Free energy of the spin-½ XY antiferromagnet on the quartz net at T = 4

The infinite quartz net has sites A, B and C in each cell (x,y,z). The bonds are A–B, A–B(−1,0,0), A–C(−1,0,−1), A–C(0,−1,−1), B–C, B–C(0,−1,0) and their translates, where a bare letter means cell 0. Each site has Pauli matrices X, Y, Z, and H is the sum of XᵢXⱼ + YᵢYⱼ over bonds. Bound f = −T ln tr e^(−H/T) per site.

Bounds are rounded outwards (lower ones down, upper ones up). Gaps and their scale Δ come from the printed numbers, and Δ is rounded up.

Cover the lattice with copies of a tile of N sites. The product of their Gibbs states gives Nf ≤ −T ln tr e^(−H_tile/T) + ⟨cut bonds⟩ (Gibbs–Bogoliubov). For a lower bound, put bonds related by H's symmetries in one class, and divide each coupling in the tile by the share of its class that the tiles keep. H is then the mean of that tiling's symmetric images, and as f is concave in H, Nf is at least the scaled tile's free energy.

The tile 1 = A, 2 = B, 3 = C has these levels, with Sᶻ = ΣZᵢ/2.
Sᶻ = ±1/2: on ↑↑↓, ↑↓↑, ↓↑↑, [0, 2, 0; 2, 0, 2; 0, 2, 0] gives −2√2, 0, 2√2
Sᶻ = ±3/2: 0
The trace is 2e^(0.7071) + 4 + 2e^(−0.707) ≈ 9.042, and the cut bonds average zero, so f ≤ −2.9358. Scaling 1–2, 2–3 by 3 makes the trace 2e^(2.1213) + 4 + 2e^(−2.12) ≈ 20.924, so f ≥ −4.0546.

The tile 1 = C(0,0,−1), 2 = B, 3 = C, 4 = A(1,0,0), 5 = A(0,1,0), 6 = B(0,1,0), repeated by (1,0,0), (0,2,0) and (0,1,1), has these levels.
Sᶻ = 0: −8, −4 (×4), −2 (×4), 0 (×2), 2 (×4), 4 (×4), 8
Sᶻ = ±1: −4√3, −2√3 (×4), 0 (×5), 2√3 (×4), 4√3
Sᶻ = ±2: on ↑↑↑↑↑↓, ↑↑↑↑↓↑, ↑↑↑↓↑↑, ↑↑↓↑↑↑, ↑↓↑↑↑↑, ↓↑↑↑↑↑, [0, 2, 0, 2, 0, 0; 2, 0, 0, 0, 0, 2; 0, 0, 0, 0, 2, 2; 2, 0, 0, 0, 2, 0; 0, 0, 2, 2, 0, 0; 0, 2, 2, 0, 0, 0] gives −4, −2 (×2), 2 (×2), 4
Sᶻ = ±3: 0
The trace is e^(2) + 2e^(1.73) + 6e^(1) + 8e^(0.87) + 8e^(1/2) + … ≈ 92.13, so f ≤ −3.0154. Scaling 2–3, 1–4, 2–4, 1–5, 3–6, 5–6 by 2 makes the trace e^(4) + 2e^(3.46) + 6e^(2) + 8e^(1.73) + 8e^(1) + … ≈ 249.04, so f ≥ −3.6785.

These are the bounds from the most compact tiles found, with times that leave out that search.
N | bonds kept | f ≥ | f ≤ | time
3 | 2 of 6 | −4.0546 | −2.9358 | 0.01 s
6 | 6 of 12 | −3.6785 | −3.0154 | 0.02 s
9 | 10 of 18 | −3.5901 | −3.0409 | 0.08 s
12 | 14 of 24 | −3.5494 | −3.0532 | 3 s

Now order the sites by z, then y, then x, then letter. Give each a shield, a few earlier sites, and let h be its bonds to earlier sites. By strong subadditivity, f is at least the mean over sites of ⟨h⟩ − T[S(site and shield) − S(shield)]. Each term alone is at least −T ln λmax(R), where R is e^(−h/T) traced over the site.
A has the earlier neighbours B(−1,0,0), C(−1,0,−1), C(0,−1,−1), and R has eigenvalues 2.128 (×4), 2.399 (×2), 2.942 (×2). Its shield then grows by C(0,−1,0), C(0,0,−1).
B has the earlier neighbours A, C(0,−1,0), and R has eigenvalues 2.000, 2.261 (×2), 2.521. Its shield then grows by C(0,0,−1), C(1,−1,−1), C(1,−1,0).
C has the earlier neighbour B, and R = 2.128. Its shield then grows by C(1,−1,0), C(0,1,−1), C(−1,1,−1), C(0,0,−1).
So −(4/3) ln(2.942 × 2.521 × 2.128) gives f ≥ −3.68. The Markov entropy decomposition instead minimizes that mean over density matrices that agree wherever their images under H's symmetries overlap, with shields grown to k sites. Its gap to the best tiling's f ≤ −3.0532 is given relative to Δ = 0.512, the most that the best lower bound lets f lie below −T ln 2.
k | unknown averages | f ≥ | gap/Δ | time
1 | 19 | −3.4976 | 87% | 0.2 s
2 | 21 | −3.4203 | 72% | 0.2 s
3 | 49 | −3.3558 | 59% | 0.2 s
4 | 182 | −3.3120 | 51% | 0.6 s
5 | 709 | −3.2836 | 45% | 4 s

These are some uncertified averages in the density matrices that attain those bounds, with a dash where none of them holds the sites.
average | k = 1 | k = 2 | k = 5
⟨XX⟩ on A, B | −0.344 | −0.318 | −0.260
⟨XX⟩ on B(−1,0,0), C(−1,0,−1) | 0.571 | 0.548 | 0.103
⟨XX⟩ on B(−1,0,0), C(0,−1,−1) | 0.563 | 0.347 | 0.192
⟨XX⟩ on C(−1,0,−1), C(0,−1,−1) | 0.563 | 0.233 | 0.095
⟨XX⟩ on B, C(1,−1,0) | – | −0.498 | −0.132

With translations as the only lattice symmetry, k = 4 gives −3.3175. For comparison, the high-temperature series −T ln 2 − 2T⁻¹ + (7/3)T⁻³ is no bound. It is set beside the bounds on f here.
T | k = 4 ≥ | tiles ≤ | series
16 | −11.217 | −11.163 | −11.215
8 | −5.803 | −5.689 | −5.791
4 | −3.312 | −3.053 | −3.236
2 | −2.462 | −1.900 | −2.095
1 | −2.370 | −1.525 | −0.360